Klein–Gordon levels of a spinless particle in an inverse power, from both sides

In the continuum in two dimensions (ħ = c = 1, unit mass), (E − V)²ψ = (1 − ∇²)ψ with V = −0.2/r^(3/4). Bound the lowest positive E for |m| = 1, |m| = 2 and |m| = 3. Errors are relative to the binding energy 1 − E.

Bounds are rounded outwards (lower ones down, upper ones up). Errors come from the printed numbers.

In each sector, and for any φ(r), completing a square gives 1 − ∇² ≥ M = 1 + φ′ + (2|m| + 1)φ/r − φ². A solution needs (E − V)² ≥ M somewhere, and V ≤ 0, so E ≥ inf L with L = V + √M. From above, a trial energy E < 1 is at or above the level once ⟨(E − V)²⟩ ≥ 1 + ⟨p²⟩ in some state, so any reduced radial function u gives E ≤ ⟨V⟩ + √(1 + ⟨p²⟩ − ⟨V²⟩ + ⟨V⟩²). From a simple start, and with coefficients from convex optimization, each step adds the term that does best and can be rounded and proved in interval arithmetic, with near ties going to the shorter formula. A few of the others, picked by rank, are compared with it, using unrounded and uncertified optima. The tables give L at a few radii, the lower bound's error, and the time to round and prove it. Errors are measured from the middle of a validated node count's interval.

Take |m| = 1.
1. With φ = 0.0005/r + 0.17, M = 0.00099975/r² + 0.50983/r + 0.9711 and L ≥ 0.9752, tightest at r ≈ 7.8.
2. Adding r/(5 + r) removes 96% of the error. That gain would be 102% as large with 1/√r (which couldn't be rounded and proved) and 64% with r/(1 + r²). With φ = 0.005/r + 0.117 + 0.0795r/(5 + r), M = 0.009975/r² + 0.34983/r + 0.986311 + 0.317205/(5 + r) − 0.018603r/(5 + r) − 0.0795r/(5 + r)² − 0.00632025r²/(5 + r)² and L ≥ 0.976257, tightest at r ≈ 3.1 and 11.
3. Adding e^(−0.2r) removes 84% of the error. That gain would be 92% as large with r e^(−0.1r) and 41% with r/√(1 + r²). With φ = 0.0009/r + 0.1 + 0.102195r/(5 + r) + 0.01737e^(−0.2r), φ′ + 3φ/r = 0.0018/r² + 0.3/r + 0.102195(20 + 3r)/(5 + r)² + 0.003474(15/r − 1)e^(−0.2r) and L ≥ 0.9762983, tightest at r ≈ 3.5 and 9.3.
4. Adding r/√(1 + r²) removes 64% of the error. That gain would be 75% as large with e^(−r) and 12% with 1/(10 + r). With φ = 0.006/r + 0.0735 + 0.104r/(5 + r) + 0.01757e^(−0.2r) + 0.02481r/√(1 + r²), φ′ + 3φ/r = 0.012/r² + 0.2205/r + 0.104(20 + 3r)/(5 + r)² + 0.003514(15/r − 1)e^(−0.2r) + 0.02481(4 + 3r²)/(1 + r²)^(3/2) and L ≥ 0.9763032, tightest at r ≈ 3.1 and 8.2.
A node count gives 0.97630592 < E < 0.97630593.
step | L(2) | L(6) | L(11) | L(17) | L(30) | error | time
1 | 0.9884 | 0.9755 | 0.9756 | 0.9767 | 0.9784 | 4.7% | 50 ms
2 | 0.976506 | 0.976305 | 0.976258 | 0.976312 | 0.976623 | 0.21% | 0.1 s
3 | 0.976455 | 0.9763016 | 0.9762986 | 0.9762984 | 0.9763427 | 0.032% | 0.3 s
4 | 0.9763411 | 0.9763052 | 0.9763044 | 0.9763036 | 0.9763420 | 0.012% | 0.4 s
u = r^(3/2) e^(−0.17r) has ⟨p²⟩ = 0.0289, ⟨V⟩ ≈ −0.0378357 and ⟨V²⟩ = 0.00017√34 √π ≈ 0.0017570, so the root is about 1.0141866 and E ≤ 0.976351 (0.19%). u = r^1.62 e^(−0.184r) has ⟨p²⟩ ≈ 0.02910899, ⟨V⟩ ≈ −0.03798906 and ⟨V²⟩ ≈ 0.00174228, so the root is about 1.01430266 and E ≤ 0.9763136 (0.032%). The Schrödinger level, near 0.976551 with its rest mass, is too high by about 1.0%.

Take |m| = 2.
1. With φ = 0.0002/r + 0.13, M = 0.00079996/r² + 0.649948/r + 0.9831 and L ≥ 0.98661, tightest at r ≈ 21.
2. Adding r/(20 + r) removes 94% of the error. That gain would be 105% as large with 1/√r (which couldn't be rounded and proved). With φ = 0.0003/r + 0.098 + 0.0541r/(20 + r), M = 0.00119991/r² + 0.4899412/r + 0.990396 + 0.32456754/(20 + r) − 0.0106036r/(20 + r) − 0.0541r/(20 + r)² − 0.00292681r²/(20 + r)² and L ≥ 0.986966, tightest at r ≈ 17 and 46.
3. Adding 1/√r removes 91% of the error. That gain would be 99% as large with r/(1 + r²). With φ = 0.03/r + 0.125 + 0.0296r/(20 + r) − 0.07464/√r, M = 0.1191/r² − 0.3314016/r^(3/2) + 0.6119288704/r + 0.01866/√r + 0.984375 + 0.175824/(20 + r) + 0.004418688√r/(20 + r) − 0.0074r/(20 + r) − 0.0296r/(20 + r)² − 0.00087616r²/(20 + r)² and L ≥ 0.9869866, tightest at r ≈ 11 and 28.
A node count gives 0.98698855 < E < 0.98698856.
step | L(7) | L(14) | L(22) | L(33) | L(50) | error | time
1 | 0.99081 | 0.98702 | 0.98661 | 0.98687 | 0.98741 | 2.9% | 40 ms
2 | 0.987435 | 0.986973 | 0.986971 | 0.986971 | 0.986967 | 0.17% | 0.1 s
3 | 0.9869993 | 0.9869877 | 0.9869876 | 0.9869875 | 0.9870037 | 0.015% | 0.2 s
u = r^(5/2) e^(−0.13r) has ⟨p²⟩ = 0.0169, ⟨V⟩ ≈ −0.0213680 and ⟨V²⟩ = 91√26 √π/1600000 ≈ 0.0005140, so the root is about 1.0083861 and E ≤ 0.987019 (0.23%). u = r^2.74 e^(−0.138r) has ⟨p²⟩ ≈ 0.01588655, ⟨V⟩ ≈ −0.02089738 and ⟨V²⟩ ≈ 0.00048631, so the root is about 1.00788736 and E ≤ 0.9869900 (0.011%).

Take |m| = 3.
1. With φ = 0.0002/r + 0.104, M = 0.00119996/r² + 0.7279584/r + 0.989184 and L ≥ 0.99107, tightest at r ≈ 34.
2. Adding r/(20 + r) removes 98% of the error. That gain would be 101% as large with 1/√r (which couldn't be rounded and proved). With φ = 0.02/r + 0.0682 + 0.053r/(20 + r), M = 0.1196/r² + 0.474672/r + 0.99534876 + 0.42188/(20 + r) − 0.0072292r/(20 + r) − 0.053r/(20 + r)² − 0.002809r²/(20 + r)² and L ≥ 0.9912502, tightest at r ≈ 20 and 44.
3. Adding r e^(−0.1r) removes 88% of the error. That gain would be 85% as large with e^(−0.2r). With φ = 0.0002/r + 0.0663 + 0.056093r/(20 + r) + 0.0004473r e^(−0.1r), φ′ + 7φ/r = 0.0012/r² + 0.4641/r + 0.056093(160 + 7r)/(20 + r)² + 0.00004473(80 − r)e^(−0.1r) and L ≥ 0.99125312, tightest at r ≈ 15, 29 and 52.
A node count gives 0.991253523 < E < 0.991253524.
step | L(10) | L(25) | L(37) | L(52) | L(70) | error | time
1 | 0.99496 | 0.99122 | 0.99109 | 0.99126 | 0.99153 | 2.1% | 40 ms
2 | 0.991451 | 0.9912520 | 0.9912514 | 0.9912519 | 0.9912665 | 0.038% | 0.1 s
3 | 0.9912734 | 0.99125322 | 0.99125332 | 0.99125312 | 0.99125603 | 0.0046% | 0.3 s
u = r^(7/2) e^(−0.1r) has ⟨p²⟩ = 0.01, ⟨V⟩ ≈ −0.0137119 and ⟨V²⟩ = 33√5 √π/640000 ≈ 0.0002044, so the root is about 1.0049794 and E ≤ 0.991268 (0.17%). u = r^3.87 e^(−0.114r) has ⟨p²⟩ ≈ 0.010647395, ⟨V⟩ ≈ −0.014047897 and ⟨V²⟩ ≈ 0.000212738, so the root is about 1.005301945 and E ≤ 0.99125405 (0.0060%).

Without the node counts, the best bounds above put the steps from one of these levels to the next between 0.010673 and 0.010687, and between 0.0042631 and 0.0042675.